Closed-walk bounds for the Γ-matrix Kitaev model on a four-coordinated tetragonal net, K = (1, 1)

Spins 3/2, each with five anticommuting Hermitian matrices Γ that square to 1, sit on an infinite four-coordinated tetragonal net. Its 3D cell has four sites (A1 to A4), and A4(1,0,2) is A4 shifted by (1,0,2) cells. Each cell's eight bonds form two symmetry classes:
class 1, K₁ = 1: A1–A3, A1–A4(1,0,2), A2–A3(0,−1,1), A2–A4(1,−1,0) (making chains)
class 2, K₂ = 1: A1–A2, A1–A2(0,0,1), A3–A4, A3–A4(0,0,1) (making chains)
A site uses a different Γ for each of its bonds in H = Σ K ΓᵢΓⱼ. Bound the ground-state energy per site, e, without assuming a flux sector.

Bounds are rounded outwards (lower ones down, upper ones up). Gaps come from the printed bounds.

Kitaev's mapping turns H into free Majorana fermions with conserved bond signs uᵢⱼ = −uⱼᵢ = ±1. For the best signs, e = −⟨|ε|⟩/2, averaged over the eigenvalues ε of Mᵢⱼ = iKuᵢⱼ. Row sums show |ε| ≤ 4. The moments μₙ = ⟨εⁿ⟩ count closed walks, and odd loops cancel against their reverses. Let w₁, w₂ be the mean product of iu around these loops, from −1 (π flux) to 1:
w₁: A1–A3–A4(0,0,1)–A3(0,0,1)–A1(0,0,1)–A2(0,0,1), four hexagons a cell
w₂: A1–A3–A2(0,1,−1)–A1(0,1,−1)–A2(0,1,0)–A3(0,0,1)–A1(0,0,1)–A2(0,0,1), four octagons a cell
With ΣK² = 4 at A1,
  μ₂ = 4
  μ₄ = 28
  μ₆ = 232 + 12w₁
  μ₈ = 2092 + 288w₁ + 16w₂
  μ₁₀ = 19864 + 4860w₁ + 480w₂ + 380v
where −1 ≤ v ≤ 1 averages the 76 further loops a cell that 10 steps can trace.

Cauchy–Schwarz gives e ≥ −√μ₂/2 ≥ −1.0000. An even polynomial that touches t = |ε| from above at 3/2 and 3 uses more:
  8019 + 6075t² − 432t⁴ + 16t⁶ − 13122t = (2t − 3)²(t − 3)²(99 + 36t + 4t²) ≥ 0.
Averaging gives 13122⟨|ε|⟩ ≤ 23935 + 192w₁, which is at most 24127, at w₁ = 1. So e ≥ −24127/26244 > −0.9194.

For a trial sector, take u = 1 along each bond as listed, but −1 on A1–A3 and A2–A3(0,−1,1), repeated in every cell. Then w₁ = 1 and w₂ = 1, and this sector has μ₄ = 28 and μ₆ = 244. Hölder's inequality gives e ≤ −√(μ₂³/μ₄)/2 ≤ −0.7559, and polynomials under |ε| of degree 8, 12 and 32 give −0.8368, −0.8666 and −0.8883. An uncertified band sum is −0.8917.

Any even polynomial above |ε| on [0, 4] bounds e from below once every loop is given its worst flux. A linear program picks one of each degree, and Sturm's theorem checks it. An entry keeps the bound of an earlier polynomial, of the same or a lower degree, where that is higher. The last two columns describe the uncertified optimum, and like the gap they use the loop relations.
degree | loop types | e ≥ | with loop relations | relative gap to −0.8883 | touches at t | w₁, w₂
2 | 0 | −1.0000 | −1.0000 | 13% | 2.0 | –
4 | 0 | −0.9533 | −0.9533 | 7.3% | 1.7, 4.0 | –
6 | 1 | −0.9177 | −0.9177 | 3.3% | 1.3, 3.0 | 1
8 | 2 | −0.9116 | −0.9097 | 2.4% | 1.2, 2.8, 4.0 | 1, 1
10 | 17 | −0.9075 | −0.9040 | 1.8% | 1.0, 2.5, 3.5 | 1, 1
12 | 59 | −0.9075 | −0.9012 | 1.5% | 1.0, 2.3, 3.2, 4.0 | 1, 1
14 | 332 | −0.9075 | −0.8987 | 1.2% | 0.9, 1.9, 2.9, 3.7 | 1, 1
Two loops of type 1 merge into one of type 2, whose sign is their product. That relation requires 2w₁ − w₂ ≤ 1. Without the relations, the optimum at degree 8 has w₁ = 1 and w₂ = −1, which makes the left side 3.

The best lower bound is the table's entry for degree 14 with loop relations, from a separate polynomial that isn't printed. So −0.8987 ≤ e ≤ −0.8883. At degree 14 with the loop relations, w₁ ≤ −0.28 would force e ≥ −0.8881, so over 36% of those hexagons have zero flux. The 0.0104 between the bounds is too wide for this energy argument to fix the sign of w₁ or w₂.